Freezing one spin at a time: a lower bound for a 14-site piece of the square lattice in the Hubbard model

The sites, with one orbital each, lie on a square grid:

 1   2       3   4
 5   6   7   8   9
10  11  12  13
            14

The 18 nearest-neighbour bonds are 1–2, 3–4, 5–6–7–8–9, 10–11–12–13–14, 1–5, 2–6, 3–8, 4–9, 5–10, 6–11, 7–12 and 8–13. The Hamiltonian is H = −t Σ hᵢⱼ + U Σ nᵢ↑nᵢ↓, where hᵢⱼ = Σσ (c†ᵢσ cⱼσ + h.c.) hops along a bond. Here t = 1 and U = 2, so energies are in units of t.

We bound E₀, the lowest energy of this finite lattice model with 12 electrons, from below using only 14×14 matrices.

Bounds are rounded outwards (lower ones down, upper ones up), unless marked “about”. Gaps and percentages come from the printed numbers.

The one-electron levels are ±2.874, ±2.288, ±1.598, ±1.047, ±0.874, ±0.294 and 0 (twice), so 12 free electrons close a shell below a gap of 0.294. Minimizing the one-body part and the interaction separately gives about −17.95. From above, the best determinant found, which breaks spin symmetry with |n↑ − n↓| up to 0.63, gives −12.903 and a matrix-product state of bond dimension 200 gives E₀ ≤ −13.630, a correlation energy of 0.727.

Every multiplet has a state with six electrons of each spin. Write H = H↑ + H↓, where H↑ has the up spins' one-body terms and half of the interaction. The down electrons don't move in H↑ (a Falicov–Kimball model), so its minimum is found by freezing them on six sites, raising those by 1, and filling the lowest six levels. H↓ has the same minimum. There are 3,003 patterns, in 2,211 symmetry classes, and all were bounded in interval arithmetic in 0.1 s. These are the lowest eight and the highest two. A bond is cut if just one of its ends holds a frozen electron.

frozen on | equivalent patterns | bonds cut | moving electrons there | energy ≥
{1, 3, 6, 9, 12, 14} | 1 | 14 | 1.35 | −7.3129
{1, 3, 9, 10, 12, 14} | 1 | 12 | 1.32 | −7.2800
{1, 3, 6, 9, 10, 14} | 1 | 13 | 1.33 | −7.2784
{3, 6, 9, 10, 12, 14} | 1 | 14 | 1.34 | −7.2728
{1, 3, 8, 9, 12, 14} | 1 | 10 | 1.34 | −7.2725
{3, 6, 8, 9, 12, 14} | 1 | 12 | 1.37 | −7.2586
{1, 3, 6, 9, 10, 12} | 1 | 15 | 1.38 | −7.2536
{1, 3, 5, 6, 9, 14} | 1 | 10 | 1.36 | −7.2534
{5, 6, 7, 10, 13, 14} | 1 | 8 | not unique | −6.5677
{5, 7, 8, 10, 11, 13} | 1 | 10 | not unique | −6.5493

With {1, 3, 6, 9, 12, 14} frozen, the filled levels are −2.549, −1.992, −1.141, −0.863, −0.564 and −0.204, and the next is 0.415. Before rounding, the filled levels add up to the table's first energy, so E₀ ≥ 2×(−7.3129) = −14.6258. That closes 77% of the distance from −17.95 to the upper bound and leaves 137% of the correlation energy.

Nothing yet makes the frozen and the moving electrons share one density, as the two spins do at Sᶻ = 0 in any multiplet. Adding Σ wᵢ(nᵢ↑ − nᵢ↓) to H↑ and subtracting it from H↓ leaves H unchanged, and keeps the halves mirror images. A moving electron now pays wᵢ and a frozen one −wᵢ. The table gives mean densities per spin and site for the pattern above, each rounded on its own, and tuned values of w, with w₁ = 0.

equivalent sites | frozen | moving | trial state | w
1 | 1 | 0.25 | 0.39 | 0
2 | 0 | 0.64 | 0.42 | 0.03
3, 9 | 1 | 0.19 | 0.49 | −0.04
4 | 0 | 0.59 | 0.46 | 0.02
5 | 0 | 0.59 | 0.42 | 0.05
6 | 1 | 0.28 | 0.38 | 0.02
7 | 0 | 0.61 | 0.42 | 0.07
8 | 0 | 0.48 | 0.43 | 0.04
10 | 0 | 0.48 | 0.45 | 0.07
11 | 0 | 0.60 | 0.42 | 0.07
12 | 1 | 0.26 | 0.37 | 0.01
13 | 0 | 0.66 | 0.46 | 0.09
14 | 1 | 0.20 | 0.41 | −0.02

lowest patterns now | bonds cut | filled levels' sum ≥ | Σw over the pattern | energy ≥
{4, 5, 7, 8, 11, 14} | 14 | −6.8507 | 0.23 | −7.0807
{1, 3, 6, 7, 9, 13} | 14 | −6.9765 | 0.1 | −7.0765
{1, 3, 7, 9, 11, 13} | 15 | −6.9249 | 0.15 | −7.0749
{2, 4, 5, 8, 11, 12} | 15 | −6.8520 | 0.22 | −7.0720
{1, 3, 6, 9, 10, 13} | 15 | −6.9716 | 0.1 | −7.0716
{2, 4, 7, 8, 11, 14} | 13 | −6.8605 | 0.21 | −7.0705

So E₀ ≥ 2×(−7.0807) = −14.1614, and the gap shrinks by 47%, to 73% of the correlation energy. For other U and electron numbers N the same steps give:

U | N | a lowest pattern at w = 0 | bonds cut | E₀ ≥ | with tuned w | E₀ ≤ (determinant)
−4 | 12 | {2, 4, 5, 7, 11, 13} | 16 | −34.035 | −33.836 | −31.288
0.5 | 12 | {1, 3, 6, 9, 12, 14} | 14 | −16.997 | −16.722 | −16.612
4 | 12 | {1, 3, 9, 10, 12, 14} | 12 | −12.476 | −12.001 | −9.414
8 | 12 | {1, 3, 9, 10, 11, 14} | 10 | −10.436 | −9.858 | −6.386
16 | 12 | {1, 2, 3, 4, 9, 14} | 5 | −9.373 | −8.631 | −5.311
2 | 6 | {2, 10, 14} | 5 | −13.042 | −12.528 | −12.121
2 | 8 | {3, 7, 10, 14} | 8 | −14.382 | −14.120 | −13.384
2 | 10 | {2, 3, 9, 12, 14} | 10 | −15.055 | −14.607 | −13.694
2 | 14 | {2, 3, 5, 7, 9, 11, 13} | 18 | −13.364 | −13.364 | −11.669
2 | 16 | {2, 4, 5, 7, 8, 10, 11, 13} | 14 | −10.626 | −10.162 | −8.903
2 | 18 | {1, 4, 5, 6, 7, 8, 10, 11, 13} | 10 | −7.055 | −6.607 | −5.694